The one-dimensional soft-Coulomb model of [Be–H]²⁺

Three electrons on a continuous line repel by w(r) = 1/√(r² + 1), in atomic units. Fixed nuclei of charges 4 and 1 at x = −2.5 and 2.5 attract each with v(x) = −4/√((x + 2.5)² + 1) − 1/√((x − 2.5)² + 1). E is the lowest doublet. Nuclear repulsion is not included.

Bounds, including those on v, orbital energies and Onsager's cost, are rounded outwards (lower ones down, upper ones up). Gaps and the percentage recovered come from the printed numbers.

Cutting the line at ±11 with Neumann conditions can only lower E, and v ≥ −0.542 outside. With one, two or three electrons out there, their repulsion dropped and the rest bounded as below, the energy is at least −6.016 − 0.542 = −6.558, −3.409 − 2 × 0.542 = −4.493 or −3 × 0.542 = −1.626. So a lower bound for |x| < 11 holds on the whole line, up to −6.558.

At the nuclei, v(−2.5) = −4 − 1/√26 = −4.196 and v(2.5) = −4/√26 − 1 = −1.784. Inside the cuts, orbitals 1 to 4 have energies of at least −3.409, −2.216, −1.639, −1.419. Dropping w gives E ≥ −2 × 3.409 − 2.216 = −9.034.

Onsager: w is positive definite, so the three electrons with countercharges 2.1 and 0.4 at −2.5 and 2.5 have energy ≥ 0, self-terms included. In place of their repulsion, v becomes −1.9/√((x + 2.5)² + 1) − 0.6/√((x − 2.5)² + 1), at a cost of ½(3 + 2.1² + 0.4²)w(0) + 0.84w(5) ≤ 3.950. The new levels inside the cuts give E ≥ −2 × 1.522 − 0.884 − 3.950 = −7.878, recovering 61% of w's effect (about 1.89).

A preliminary trial state gives E ≤ −7.14. Bazley's inequality w ≥ P[P(w + c)⁻¹P]⁻¹P − c holds for any projection P and shift c > 0. If P keeps the orbital products with energy under the cutoff −7.14 + 3c, all others stay at or above −7.14, and a finite matrix gives the bound. Projected singly, the pairs in the orbitals (1,1,2), even or odd under exchange, would trade means for harmonic means:
pair | number | ⟨w⟩ | 1/⟨1/(w + 0.2)⟩ − 0.2
(1,1) even | 1 | 0.815 | 0.781
(1,2) odd | 1.5 | 0.653 − 0.088 ≈ 0.565 | 0.529
(1,2) even | 0.5 | 0.653 + 0.088 ≈ 0.741 | 0.688
First order is about −9.034 + 0.815 + 1.5 × 0.565 + 0.5 × 0.741 ≈ −7.001. The cutoff −6.54 keeps 20 doublets and gives −7.166. The best trial state's main configurations in the first eight orbitals have these uncertified weights.
orbitals | energy | in that matrix's lowest state | in the best trial state
(1,1,2) | −2 × 3.409 − 2.216 = −9.034 | 0.4656 | 0.4654
(1,1,3) | −2 × 3.409 − 1.639 = −8.457 | 0.3188 | 0.3164
(1,1,4) | −2 × 3.409 − 1.419 = −8.237 | 0.2062 | 0.2046
(1,2,3) | −3.409 − 2.216 − 1.639 = −7.264 | 0.0070 | 0.0080
(1,2,4) | −3.409 − 2.216 − 1.419 = −7.044 | 0.0009 | 0.0011
(1,3,4) | −3.409 − 1.639 − 1.419 = −6.467 | left out | 0.0009
(2,2,3) | −2 × 2.216 − 1.639 = −6.071 | left out | 0.0006
all others | – | 0.0015 | 0.0030

Rayleigh–Ritz with walls at ±11 gives upper bounds, and gaps are relative to w's effect, 1.89.
c | cutoff | Neumann states | lower | upper | gap | time
0.2 | −6.54 | 20 | −7.166 | −7.139 | 1.4% | 40 ms
0.5 | −5.64 | 50 | −7.1529 | −7.1448 | 0.43% | 40 ms
1 | −4.14 | 188 | −7.1482 | −7.1459 | 0.12% | 70 ms
2 | −1.14 | 1071 | −7.14681 | −7.14647 | 0.018% | 0.60 s
So −7.14681 ≤ E ≤ −7.14647. The trial state has ⟨Σw⟩ ≈ 1.51 and largest natural occupations 1.994, 0.999, 0.004, 0.002, with 2.40 and 0.60 electrons nearest to x = −2.5 and 2.5.

Moving the two nuclei gives:
distance | nuclear repulsion | that plus E
4 | 4w(4) = 0.9701 | [−6.38666, −6.38589]
4.5 | 4w(4.5) = 0.8677 | [−6.37547, −6.37469]
5 | 4w(5) = 0.784465 | [−6.36235, −6.36200]
5.5 | 4w(5.5) = 0.7155 | [−6.35085, −6.35004]
6.5 | 4w(6.5) = 0.6082 | [−6.33626, −6.33540]
The total rises at each step outwards.